Four neutrons in the 0i13/2 shell with J = 0 and J = 2 pairing: bounds on the ground state

Four neutrons occupy one j = 13/2 orbit, a finite basis of 14 states, as in the simplest model of ¹⁸⁶Pb on a ¹⁸²Pb core. In MeV,
H = −n₀ − 0.5 n₂,
where n_J counts the pairs of angular momentum J = 0, 2, …, 12. Bound E, the lowest of the 55 levels with any total spin I.

After allowing for any numerical error, bounds are rounded outwards (lower ones down, upper ones up), and the certificate's collected terms down. Gaps and percentages come from the printed numbers.

⟨H⟩ depends only on the mean n_J ≥ 0, so minimizing it under any conditions that every state obeys bounds E from below. There are 4·3/2 = 6 pairs, so E ≥ 6·(−1) = −6. That minimum has n₀ = 6.

The square of the rank-k multipole operator (k = 1, …, 13) can't be negative. Recoupled into pairs, it is G_k = 4 + 2 Σ R_k(J) n_J ≥ 0, with R_k(J) = −14{13/2 13/2 J; 13/2 13/2 k} (a 6j symbol). With v particles unpaired (the seniority), the quasi-spin Casimir gives n₀ = (4 − v)(12 − v)/28. The levels divide into 1 with v = 0, 6 with v = 2 and 48 with v = 4, so n₀ ≤ 12/7.

Of these 14 inequalities the minimum violates eight. Each step imposes the violated one that raises the bound most. Only the closest runners-up are named, and bounds come from the unrounded minima.
1. G₁₃ ≈ 4 − 2 n₀ − 1.3 n₂ − 0.4673 n₄ − 0.0885 n₆ − 0.008 n₈ − 0.0003 n₁₀ − 3×10⁻⁶ n₁₂ is −8 there. Imposing G₁₃ ≥ 0 gives E ≥ −2.000, at n₀ ≈ 2.00 and n₁₂ ≈ 4.00. In its place, G₃ (which was −8.0) would give −3.166, G₅ (which was −8.0) would give −3.464 and G₁ (which was −8.0) would give −3.500.
2. Imposing n₀ ≤ 12/7 gives E ≥ −1.935, at n₀ = 12/7, n₂ ≈ 0.4396 and n₁₂ ≈ 3.846. In its place, G₃ (which was −2.8) would give −1.994, G₉ (which was −0.090) would give −1.996 and G₇ (which was −0.90) would give −1.996.
3. G₃ = 4 − (48620 n₀ + 31603 n₂ + 2105 n₄ − 19994 n₆ − 16654 n₈ + 10725 n₁₀ + 17303 n₁₂)/24310 is −2.74 there. Imposing G₃ ≥ 0 gives E ≥ −1.930, at n₀ = 12/7, n₂ ≈ 0.430, n₈ ≈ 1.50 and n₁₀ ≈ 2.36. In its place, G₇ (which was −0.083) would give −1.934.
4. G₉ = 4 − (193154 n₀ − 96577 n₂ + 74727 n₄ − 68471 n₆ + 59179 n₈ + 38051 n₁₀ + 2171 n₁₂)/96577 is −0.85 there. Imposing G₉ ≥ 0 gives E ≥ −1.923, at n₀ = 12/7, n₂ ≈ 0.416, n₆ ≈ 0.181, n₈ ≈ 1.75 and n₁₂ ≈ 1.94. In its place, G₁ (which was −0.42) would give −1.929.
5. G₅ = 4 − (184756 n₀ + 39083 n₂ − 81415 n₄ − 2886 n₆ + 64614 n₈ − 60159 n₁₀ + 73931 n₁₂)/92378 is −2.4 there. Imposing G₅ ≥ 0 gives E ≥ −1.915, at n₀ = 12/7, n₂ = 2/5, n₆ ≈ 0.473, n₈ ≈ 1.13, n₁₀ = 144/95 and n₁₂ ≈ 0.767.
Now all 14 hold. For a certificate, subtract the conditions with rounded multipliers, collect terms, and give all 6 pairs the lowest coefficient:
H ≥ H − 0.3973 G₁₃ − 0.1453 (12/7 − n₀) − 0.01098 G₃ − 0.02115 G₉ − 0.003446 G₅
≥ −1.9806 + 0.0110 n₀ + 0.0110 n₂ + 0.1999 n₄ + 0.0110 n₆ + 0.0110 n₈ + 0.0110 n₁₀ + 0.0110 n₁₂
≥ −1.9806 + 6·0.0110 ≥ −1.915.
Leaving out one group at a time, the linear program falls to −3.858 without the odd-rank G_k, and can spare seniority or the even-rank G_k.

Trial states in this sector bound E from above. The one of seniority 0, with n_J ≈ 1.71, 0.24, 0.43, 0.62, 0.81, 1.00, 1.19, gives E ≤ −1.833. The best vector in 55 determinants (6 ms), with n_J ≈ 1.69, 0.33, 0.22, 0.53, 0.98, 1.29, 0.95, gives E ≤ −1.855. The best vector's excess of 0.060 MeV over −1.915 comes from the certificate's terms (multiplier times value in the unrounded state), led by 0.1889·0.220 for n₄ (69%), 0.3973·0.0304 for G₁₃ (20%) and 0.1453·0.0244 for (12/7 − n₀) (6%). The other 5% is rounding and smaller terms.

For O of the form a†a†a† (T1) or a†a†a (T2), the three-body terms of O†O + OO† ≥ 0 cancel, which leaves 34 matrix conditions on the n_J, of size ≤ 7. Step 5 violates 15, above all T2 at rank 7/2. That one implies −88 n₀ + 4 n₂ + 173 n₄ + 48 n₆ + n₈ + 90 n₁₀ − 26 n₁₂ ≥ 0, where step 5 has −8.9, and this cut alone gives −1.904. With all 34, a minimum (uncertified) has n_J ≈ 1.66, 0.44, 0.003, 0.43, 1.17, 1.60, 0.70.
conditions | E ≥ | gap | time
sum rules | −6.000 | 255% | <1 ms
linear program | −1.915 | 3.7% | <1 ms
+ T1 | −1.915 | 3.7% | 10 ms
+ T2 | −1.878 | 1.4% | 60 ms
Gaps to the upper bound are shares of the 1.624 MeV of binding below −0.231, the mean energy of all states. So −1.878 ≤ E ≤ −1.855 MeV, with the lower bound from the T2 row, whose own certificate isn't printed.

For neighbouring particle numbers, the two lower bounds and the upper one are:
neutrons | levels | linear program | + T1, T2 | E ≤
2 | 7 | −1.00 | −1.00 | −0.99
3 | 21 | −1.33 | −1.23 | −0.92
4 | 55 | −1.92 | −1.88 | −1.85
5 | 102 | −2.21 | −2.06 | −1.69
6 | 151 | −2.75 | −2.56 | −2.54
The second difference E(3) + E(5) − 2E(4) is therefore between 0.41 and 1.15 MeV. So E(4) lies below the mean of its neighbours.